A one-dimensional cluster A₂B₂ with contact forces

The real line holds two bosons A of mass 1 and two bosons B of mass 2. H = Σpᵢ²/2mᵢ + Σgᵢⱼδ(xᵢ − xⱼ) over six pairs (ħ = 1), where g(AA) = −3, g(AB) = −1 and g(BB) = −2. Is A₂B₂ stable, and where is the bottom E of its spectrum?

Decimal bounds, including those on the margin of stability, are rounded outwards (lower ones down, upper ones up). Percentages come from the printed bounds.

A pair of reduced mass μ has the cusp exp(−κ|x|), with κ = −μg: κ(AA) = 3 × 1/2 = 3/2, κ(AB) = 1 × 2/3 = 2/3 and κ(BB) = 2 × 1 = 2. So A₂ is bound at −½ × 3/2 × 3 = −9/4, AB is bound at −½ × 2/3 × 1 = −1/3 and B₂ is bound at −½ × 2 × 2 = −2.

Hall–Post: the internal kinetic energy is the sum of the pairs' relative ones with weights (mᵢ + mⱼ)/6, and each weight divides that pair's energy. That gives E ≥ −(9/4)/(1/3) − 4 × (1/3)/(1/2) − 2/(2/3) = −149/12 ≥ −12.4167.

Barta: E is at least the least Hψ/ψ of any positive ψ. The product ψ of the six cusps cancels every δ, and decays in each gap at the rate a = Σκ of the pairs spanning it. With vᵢ = −∂ᵢ ln ψ/mᵢ, the four orderings up to reflection have
ordering | a | v | Hψ/ψ = −Σ½mv² | probability, rounded to sum to 1
AABB | 17/6, 8/3, 10/3 | −17/6, 1/6, −1/3, 5/3 | −289/72 − 1/72 − 1/9 − 25/9 = −83/12 | 0.4738
ABAB | 17/6, 29/6, 10/3 | −17/6, −1, 3/2, 5/3 | −289/72 − 1 − 9/8 − 25/9 = −107/12 | 0.2614
ABBA | 17/6, 29/6, 17/6 | −17/6, −1, 1, 17/6 | −289/72 − 1 − 1 − 289/72 = −361/36 | 0.1537
BAAB | 10/3, 29/6, 10/3 | −5/3, −3/2, 3/2, 5/3 | −25/9 − 9/8 − 9/8 − 25/9 = −281/36 | 0.1111
The least value, in ABBA, proves E ≥ −361/36 ≥ −10.0278. The probabilities go as 1/Πa, halved for ABBA and BAAB with no separate mirror image, and averaging with their unrounded values gives E ≤ −8.0165.

The v need not be a gradient. Squaring ∂ᵢ + mᵢvᵢ proves E ≥ −max Σ½mv² whenever the separation speeds of two neighbours, before and after their exchange, add up to at least −2g: 6 for AA, 2 for AB and 4 for BB. The optimum rounds to this, with v reversed and negated in mirror images.
ordering | v | Σ½mv²
AABB | −3.11, −0.11, −0.2, 1.8 | 8.1221
ABAB | −2.71, −0.92, 1.17, 1.7 | 8.0929
ABBA | −2.47, −1, 1, 2.47 | 8.1009
BAAB | −1.71, −1.5, 1.5, 1.71 | 8.0982
In AABB, for instance, AA has 2 × 3 = 6, AB has −0.09 + 2.09 = 2 with ABAB and BB has 2 × 2 = 4. Hence E ≥ −8.1221.

For an upper bound, let the rate in a gap depend freely on the two groups that it separates: a = 2.8 for A–AB₂, 3.4 for B–A₂B, 3 for A₂–B₂ and 4.8 for AB–AB.
ordering | probability | v | Σ½mv² | contacts Σga
AABB | 0.4421 | −2.8, −0.2, −0.2, 1.7 | 6.870 | −8.4 − 3 − 6.8 = −18.2
ABAB | 0.2763 | −2.8, −1, 1.4, 1.7 | 8.790 | −2.8 − 4.8 − 3.4 = −11
ABBA | 0.1678 | −2.8, −1, 1, 2.8 | 9.840 | −2.8 − 9.6 − 2.8 = −15.2
BAAB | 0.1138 | −1.7, −1.4, 1.4, 1.7 | 7.740 | −3.4 − 14.4 − 3.4 = −21.2
The unrounded entries give E ≤ −8.0506, and sums of 3, 8 and 24 such functions, with identical particles told apart and then symmetrized, give −8.0648, −8.0795 and −8.0817 (0.58 s).

Against E ≤ −8.0817, relative gaps are 54% for Hall–Post, 24% for Barta and 0.31% for the unrounded v, whose bound is −8.1069 (6 ms). Uncertified, the optimum's multipliers (and the trial state) give probability 0.406 (0.424) to AABB, 0.285 (0.278) to ABAB and 0.196 (0.183) to ABBA, the trial state's three likeliest orderings, while ⟨δ⟩ is 1.82 (1.80) for AA, 1.52 (1.52) for AB and 2.34 (2.33) for BB.

The same bound on the fragments gives thresholds of −17/4 for A₂ + B₂, at least −3.5539 for B + A₂B, at least −3.2034 for A + AB₂ and −2/3 for AB + AB. So A₂B₂ is stable, by at least 3.8317 and at most 3.8569, against A₂ + B₂.